Exactly solvable pieces for the mixed-spin (3/2, 1/2) Heisenberg model on a bond-depleted simple cubic lattice, J = (1, 1, −1/2, 1/3)

Spins 3/2 (A sites) and 1/2 (B sites) sit on an infinite simple cubic lattice with 2/9 of its bonds removed. Its 3D cell has six sites (A1 to A4, B1, B2), and A2(−1,0,0) is A2 shifted by (−1,0,0) cells. Each cell's 14 bonds form four symmetry classes:
class 1, J₁ = 1: A1–A2, A1–A2(−1,0,0), A3–A4, A3–A4(−1,0,0) (making chains)
class 2, J₂ = 1: A1–B2(−1,−1,0), A2–B1(−1,0,1), A3–B1, A4–B2(0,0,1) (making three-site paths)
class 3, J₃ = −1/2: B1–B2, B1–B2(0,−1,0) (making chains)
class 4, J₄ = 1/3: A1–A3, A1–A3(0,−1,0), A2–A4, A2–A4(0,−1,0) (making chains)
H = Σ J Sᵢ·Sⱼ counts each bond once, with ħ = 1. Bound the ground-state energy per site, e.

Decimal bounds are rounded outwards (lower ones down, upper ones up). Gaps and percentages come from the printed numbers.

Let cₖ be the mean of ⟨S·S⟩ over class k. The classes have 2/3, 2/3, 1/3 and 2/3 bonds per site, so e = (2/3)c₁ + (2/3)c₂ − (1/6)c₃ + (2/9)c₄. An operator inequality on a small piece, averaged over its symmetry copies, constrains c₁, c₂, c₃ and c₄ in any state. Minimizing e under such constraints gives a lower bound. A piece's sites are numbered as listed, and a sum of spins shares its letter with its quantum number.

Single bonds allow −15/4 ≤ c₁, c₄ ≤ 9/4 for spins 3/2 and 3/2, −5/4 ≤ c₂ ≤ 3/4 for spins 1/2 and 3/2 and −3/4 ≤ c₃ ≤ 1/4 for spins 1/2 and 1/2, so e ≥ −101/24, with the optimum c = (−15/4, −5/4, 1/4, −15/4).

Stars.
(a) On the two-arm star {B1, A3, A2(1,0,−1)}, K = S₂+S₃ and T = S₁+K give S₁·K = (1/2)T(T+1) − (1/2)K(K+1) − 3/8, with minimum −2 at (K, T) = (3, 5/2) (next −3/2 at (2, 3/2), then −1 at (1, 1/2)). Its two bonds of class 2 give 2c₂ ≥ −2, which the last optimum's −5/2 violates.
(b) On the three-arm star {A1, B2(−1,−1,0), A2, A2(−1,0,0)}, K = S₂+S₃+S₄ and T = S₁+K give S₁·K = (1/2)T(T+1) − (1/2)K(K+1) − 15/8, with minimum −27/4 at (K, T) = (7/2, 2) (next −21/4 at (5/2, 1), then −15/4 at (3/2, 0) and (7/2, 3)). Its bonds 1–3, 1–4 (class 1) and 1–2 (class 2) give 2c₁ + c₂ ≥ −27/4, which the last optimum's −35/4 violates.
(c) On the four-arm star {A1, B2(−1,−1,0), A2, A3, A2(−1,0,0)}, K = S₂+S₃+S₄+S₅ and T = S₁+K give S₁·K = (1/2)T(T+1) − (1/2)K(K+1) − 15/8, with minimum −9 at (K, T) = (5, 7/2) (next −15/2 at (4, 5/2), then −6 at (3, 3/2)). Its bonds 1–3, 1–5 (class 1), 1–2 (class 2) and 1–4 (class 4) give 2c₁ + c₂ + c₄ ≥ −9, which the last optimum's −25/2 violates.
By c₃ ≤ 1/4, (a), (b) and (c), e = (1/6)(−c₃) + (1/6)(2c₂) + (1/9)(2c₁ + c₂) + (2/9)(2c₁ + c₂ + c₄) ≥ −1/24 − 1/3 − 3/4 − 2 = −25/8, now at c = (−23/8, −1, 1/4, −9/4).

Complete multipartite pieces.
(d) On the square {A1, A4, A2, A3} (opposite corners first), K = S₁+S₂, L = S₃+S₄ and T = K+L give K·L = (1/2)T(T+1) − (1/2)L(L+1) − (1/2)K(K+1), with minimum −12 at (K, L, T) = (3, 3, 0) (next −11 at (3, 3, 1)). Its bonds 1–3, 2–4 (class 1) and 1–4, 2–3 (class 4) give 2c₁ + 2c₄ ≥ −12, which the last optimum's −41/4 satisfies.
They gain nothing, as c = (−23/8, −1, 1/4, −9/4) still satisfies the one inequality kept for these pieces.

Trial states give upper bounds.
Put A2, A3 and B2 down and A1, A4 and B1 up in every cell. Then 4 of 4, 4 of 4, 2 of 2 and 4 of 4 bonds are antiparallel, so c = (−9/4, −3/4, −1/4, −9/4) and e ≤ −59/24 < −2.4583.
On each antiparallel bond of class 1 or 2, with i up and j down, now apply exp(−2iθ SˣᵢSʸⱼ), and write s = sin θ, u = cos θ. These gates commute, and a partner of spin S shortens a site's mean spin by u^(2S). Summing 2S over a site's partners gives m = 7 (A1, A2, A3, A4) and 6 (B1, B2). With g = uᵐ⁻¹, a gated bond's ⟨S·S⟩ is multiplied by gᵢgⱼ + s(gᵢ + gⱼ), and any other's by u^(2S) for each partner that its ends don't share:
  c₁ = −(9/4)u¹² − (9/2)su⁶
  c₂ = −(3/4)u¹¹ − (3/4)su⁵ − (3/4)su⁶
  c₃ = −(1/4)u¹²
  c₄ = −(9/4)u¹⁴
At s = 0.13, c ≈ (−2.58711, −0.86896, −0.22570, −1.99695) and e ≤ −2.7101.

Each row keeps the pieces above it, except in the last column. Gaps run from the exact fractions above to the −2.7101 of the gated state, relative to its magnitude.
pieces added | inequalities kept for these pieces (the strongest for each left side) | e ≥ | gap | e ≥ from these and single bonds
single bonds | 8 | −4.2084 | 55% | −4.2084
stars | 18 | −3.1250 | 15% | −3.1250
complete multipartite pieces | 1 | −3.1250 | 15% | −3.8750
The last column also rests on:
  for complete multipartite pieces, e = (4/9)c₁ + (2/3)c₂ + (1/6)(−c₃) + (1/9)(2c₁ + 2c₄) ≥ −5/3 − 5/6 − 1/24 − 4/3 = −31/8
Of the inequalities kept in all rows together, 15 aren't printed above, as no bound in the table needs them.

So −3.1250 ≤ e ≤ −2.7101. The gated state leaves slack 0.4757 in c₃ ≤ 1/4, 0.2621 in (a), 0.7068 in (b) and 0.9599 in (c). Multiplied by 1/6, 1/6, 1/9 and 2/9, that is 19%, 11%, 19% and 51% of the gap of 0.4149. With e ≤ −2.7101, the inequalities above force −3.498 ≤ c₁ ≤ −1.752; −1.000 ≤ c₂ ≤ 0.245; c₄ ≤ −0.382.

Varying J₂ alone also uses:
  2c₁ ≥ −6, from equal weights on the two-arm star {A1, A2, A2(−1,0,0)}
  2c₁ + c₄ ≥ −33/4, from equal weights on the three-arm star {A1, A2, A3, A2(−1,0,0)}
The bound is then a broken line:
J₂ | optimal c | e ≥
0 to 1/2 | (−3, −3/4, 1/4, −9/4) | −61/24 − (1/2)J₂
1/2 to 2 | (−23/8, −1, 1/4, −9/4) | −59/24 − (2/3)J₂